A one-dimensional complex A₃B₃ with contact forces

The real line holds three bosons A of mass 5 and charge −1 and three bosons B of mass 1 and charge 1. H = Σpᵢ²/2mᵢ + Σgᵢⱼδ(xᵢ − xⱼ) over 15 pairs (ħ = 1), with the charges' products g(AA) = 1, g(AB) = −1 and g(BB) = 1. Is A₃B₃ stable, and where is the bottom E of its spectrum?

Decimal bounds are rounded outwards (lower ones down, upper ones up). Percentages come from the printed bounds.

A pair of reduced mass μ has the cusp exp(−κ|x|), with κ = −μg: κ(AA) = −1 × 5/2 = −5/2, κ(AB) = 1 × 5/6 = 5/6 and κ(BB) = −1 × 1/2 = −1/2. So AB is bound at −½ × 5/6 × 1 = −5/12.

Hall–Post: the internal kinetic energy is the sum of the pairs' relative ones with weights (mᵢ + mⱼ)/18, and each weight divides that pair's energy. Dropping the AA and BB repulsion leaves E ≥ −9 × (5/12)/(1/3) = −45/4 = −11.2500.

Barta: E is at least the least Hψ/ψ of any positive ψ. The product ψ of the 15 cusps cancels every δ, and decays in each gap at the rate a = Σκ of the pairs spanning it. With vᵢ = −∂ᵢ ln ψ/mᵢ, the ten orderings up to reflection have
ordering | a | v | Hψ/ψ = −Σ½mv²
AAABBB | −5/2, 0, 15/2, 4, 3/2 | 1/2, −1/2, −3/2, 7/2, 5/2, 3/2 | −69/4
AABABB | −5/2, 0, −11/6, 4, 3/2 | 1/2, −1/2, 11/6, −7/6, 5/2, 3/2 | −127/12
AABBAB | −5/2, 0, −11/6, −8/3, 3/2 | 1/2, −1/2, 11/6, 5/6, −5/6, 3/2 | −221/36
AABBBA | −5/2, 0, −11/6, −8/3, −5/2 | 1/2, −1/2, 11/6, 5/6, −1/6, −1/2 | −47/12
ABAABB | −5/2, −8/3, −11/6, 4, 3/2 | 1/2, 1/6, −1/6, −7/6, 5/2, 3/2 | −301/36
ABABAB | −5/2, −8/3, −11/6, −8/3, 3/2 | 1/2, 1/6, −1/6, 5/6, −5/6, 3/2 | −47/12
ABABBA | −5/2, −8/3, −11/6, −8/3, −5/2 | 1/2, 1/6, −1/6, 5/6, −1/6, −1/2 | −61/36
ABBAAB | −5/2, −8/3, −11/6, −8/3, 3/2 | 1/2, 1/6, −5/6, 1/6, −5/6, 3/2 | −47/12
BAAABB | 3/2, −8/3, −11/6, 4, 3/2 | −3/2, 5/6, −1/6, −7/6, 5/2, 3/2 | −127/12
BAABAB | 3/2, −8/3, −11/6, −8/3, 3/2 | −3/2, 5/6, −1/6, 5/6, −5/6, 3/2 | −221/36
The least value, in AAABBB, proves E ≥ −69/4 = −17.2500. The rate between AB and A₂B₂ is −8/3, so ψ is not normalizable and is no trial state.

The v need not be a gradient. Squaring ∂ᵢ + mᵢvᵢ proves E ≥ −max Σ½mv² whenever the separation speeds of two neighbours, before and after their exchange, add up to at least −2g: −2 for AA, 2 for AB and −2 for BB. The optimum rounds to this, with v reversed and negated in mirror images.
ordering | v | Σ½mv²
AAABBB | 0, 0, −0.58, 1.96, 0.96, 0.01 | 3.22265
AABABB | 0, −0.72, 0.65, 0.11, 1.69, 0.69 | 3.2036
AABBAB | 0, −0.82, 0.97, −0.03, 0.39, 1.16 | 3.20495
AABBBA | 0, −0.73, 1.31, 0.31, −0.69, 0.54 | 3.2054
ABAABB | −0.5, −0.12, 0.51, −0.44, 1.59, 0.59 | 3.20455
ABABAB | −0.72, −0.3, −0.09, 0.5, 0.47, 1.55 | 3.23975
ABABBA | −0.72, −0.11, −0.15, 0.85, −0.15, 0.77 | 3.21305
ABBAAB | −0.6, 0.28, −0.72, 0.69, −0.23, 1.16 | 3.1937
BAAABB | −1.35, 0.27, 0, −0.46, 1.66, 0.66 | 3.2181
BAABAB | −1.32, 0.26, −0.62, 0.38, 0.26, 1.38 | 3.1946
In BAAABB, for instance, BA has 1.62 + 0.38 = 2 with ABAABB, AA has 2 × (−0.27) = −0.54, AA has 2 × (−0.46) = −0.92, AB has 2.12 − 0.12 = 2 with BAABAB and BB has 2 × (−1) = −2. Hence E ≥ −3.23975.

For an upper bound, let the rate in a gap depend freely on the two groups that it separates: a = 1.4 for A–A₂B₃, 1.2 for B–A₃B₂, 3.3 for A₂–AB₃, 1.1 for AB–A₂B₂, 3.2 for B₂–A₃B, 5.8 for A₃–B₃ and 1.8 for A₂B–AB₂.
ordering | probability, rounded to sum to 1 | v | Σ½mv² | contacts Σga
AAABBB | 0.0064 | −0.28, −0.38, −0.5, 2.6, 2, 1.2 | 7.282 | 1.4 + 3.3 − 5.8 + 3.2 + 1.2 = 3.3
AABABB | 0.0207 | −0.28, −0.38, 1.5, −0.28, 2, 1.2 | 4.598 | 1.4 − 3.3 − 1.8 − 3.2 + 1.2 = −5.7
AABBAB | 0.0602 | −0.28, −0.38, 1.5, 0.7, −0.02, 1.2 | 2.648 | 1.4 − 3.3 + 1.8 − 1.1 − 1.2 = −2.4
AABBBA | 0.0516 | −0.28, −0.38, 1.5, 0.7, −0.3, 0.28 | 2.168 | 1.4 − 3.3 + 1.8 + 1.1 − 1.4 = −0.4
ABAABB | 0.0620 | −0.28, 0.3, −0.14, −0.28, 2, 1.2 | 3.206 | −1.4 − 1.1 + 1.8 − 3.2 + 1.2 = −2.7
ABABAB | 0.1806 | −0.28, 0.3, −0.14, 0.7, −0.02, 1.2 | 1.256 | −1.4 − 1.1 − 1.8 − 1.1 − 1.2 = −6.6
ABABBA | 0.1548 | −0.28, 0.3, −0.14, 0.7, −0.3, 0.28 | 0.7760 | −1.4 − 1.1 − 1.8 + 1.1 − 1.4 = −4.6
ABBAAB | 0.1806 | −0.28, 0.3, −0.7, 0.14, −0.02, 1.2 | 1.256 | −1.4 + 1.1 − 1.8 + 1.1 − 1.2 = −2.2
BAAABB | 0.0724 | −1.2, 0.02, −0.14, −0.28, 2, 1.2 | 3.686 | −1.2 + 1.1 + 1.8 − 3.2 + 1.2 = −0.3
BAABAB | 0.2107 | −1.2, 0.02, −0.14, 0.7, −0.02, 1.2 | 1.736 | −1.2 + 1.1 − 1.8 − 1.1 − 1.2 = −4.2
The unrounded entries give E ≤ −1.8185, and sums of 3, 8 and 24 such functions, which lack in–out correlation between identical particles, give −1.8676, −1.9006 and −1.9336 (1.4 s).

Against E ≤ −1.9336, relative gaps are 482% for Hall–Post, 792% for Barta and 66% for the unrounded v, whose bound is −3.2090 (40 ms). Dropping the AA repulsion lowers that to −4.300. Dropping the BB repulsion lowers that to −4.895.

The same bound on the fragments gives thresholds of at least −2.5732 for B + A₃B₂, at least −1.9942 for AB + A₂B₂, at least −1.8915 for A + A₂B₃, at least −1.6193 for A₂B + AB₂, at least −1.5432 for B₂ + A₃B, at least −0.7264 for A₂ + AB₃ and 0 for A₃ + B₃. The upper bound is not below the value for B + A₃B₂, so stability is left open.